Saturation field of competing exchange on a modulated pyrochlore lattice, J = (1, 0.4, −1, 1)

Spins 1/2 sit on an infinite pyrochlore lattice with a periodic pattern of couplings. Its 3D cell has eight sites (A1 to A6, B, C), and A2(0,−1,0) is A2 shifted by (0,−1,0) cells. Each cell's 24 bonds form four symmetry classes:
class 1, J₁ = 1: A1–A2, A1–A3, A2–A3, A4–A5, A4–A6, A5–A6 (making triangles)
class 2, J₂ = 0.4: A1–A2(0,−1,0), A1–A3(−1,0,0), A2–A3(−1,1,0), A4–A5(1,0,0), A4–A6(0,1,0), A5–A6(−1,1,0) (making triangles)
class 3, J₃ = −1: A1–B, A2–B, A3–B, A4–B, A5–B, A6–B (making six-arm stars)
class 4, J₄ = 1: A1–C, A2–C(0,1,0), A3–C(1,0,0), A4–C(0,1,−1), A5–C(−1,1,−1), A6–C(0,0,−1) (making six-arm stars)
H = Σ J Sᵢ·Sⱼ − h Σ Sᶻᵢ counts each bond once, with ħ = 1. Bound h*, the least h at which the fully polarized state is a ground state.

Bounds are rounded outwards (lower ones down, upper ones up). Gaps come from the printed bounds.

Let p₁, p₂, p₃, p₄ average the singlet projector Π = 1/4 − S·S by class, and n average ν = 1/2 − Sᶻ. A cell's energy exceeds the polarized state's by −6p₁ − 2.4 p₂ + 6p₃ − 6p₄ + 8hn. Since 0 ≤ Πᵢⱼ ≤ νᵢ + νⱼ, and the antiferromagnetic couplings sum to 3.8 at A1, 0 at B and 6 at C, h* ≤ 6.

Give a magnon, or one flipped spin, the amplitudes u = −2, 3, −2, 2, 2, −3, 0, 10 on A1, A2, A3, A4, A5, A6, B, C, changing sign with each step along the second axis. A bond's Π is then (Δu)²/2, and by class Σ(Δu)² is 4 × 5² = 100, 4 × 1² = 4, 4 × 2² + 2 × 3² = 34 and 4 × 12² + 2 × 13² = 914. So h* ≥ (100 + 0.4 × 4 − 34 + 914)/(2 × 134) = 1227/335 > 3.662.

This optimized state lies below the polarized one for h under its entry, by interval arithmetic.
state | h* ≥
one magnon, with Bloch phases (120°, −120°, 0°) per cell | 3.686
A search for compact bound states of two, three or four magnons found none that beats one magnon.

Spread the coefficients of −6p₁ − 2.4 p₂ + 6p₃ − 6p₄ + 8hn over a cluster to make an operator W, perhaps with added terms whose weights cancel over equivalent places. If W ≥ 0, then summing its symmetry copies shows that no state lies below the polarized one, so h* ≤ h. Here is one of 12 clusters tried with tuned weights, the best trade-off of bound and simplicity in its size range:
I, a triangle with five of its ten neighbours: A1, A3, B, A2, A2(0,−1,0), A2(1,−1,0), C, C(1,0,0)
The table has the best h at which a search by Newton's method certified each, to 0.001, with the number of free weights in brackets.
cluster | sites | equal weights | tuned weights | added pair terms | added three-site terms | gap relative to 3.686 | seconds
I | 8 | 3.935 | 3.687 (5) | 3.687 (13) | 3.687 (28) | 0.027% | 0.5

At h = 3.69, number the sites of I from 1 to 8 and share out these weights evenly:
Π, class 1, total −6: −2 over 1–2; −4 over 1–4, 2–4
Π, class 2, total −2.4: −2.4 over 1–5, 2–6
Π, class 3, total 6: 4 over 1–3, 2–3; 2 over 3–4
Π, class 4, total −6: −2.4 over 1–7, 2–8; −3.6 over 5–7, 6–8
ν, A sites, total 22.14: 10.34 over 1, 2; 2 over 4; 9.8 over 5, 6
ν, B sites, total 3.69: 3.69 over 3
ν, C sites, total 3.69: 3.69 over 7, 8
With 1 to 6 flipped spins, W's lowest levels are 0.0019, 0.012, 0.64, 4.8, 8.9, 14, and no other sector of flipped spins goes below the least of them. Interval Cholesky factorization proves W ≥ 0.0019 outside the polarized state, where it vanishes, so h* ≤ 3.69. The table's 3.687 comes from a separate certificate at that h, with the weights tuned to seven decimals.

The best upper bound is the table's entry for I with tuned weights, whose certificate isn't printed. So 3.686 ≤ h* ≤ 3.687. The two sides are only 0.001 apart.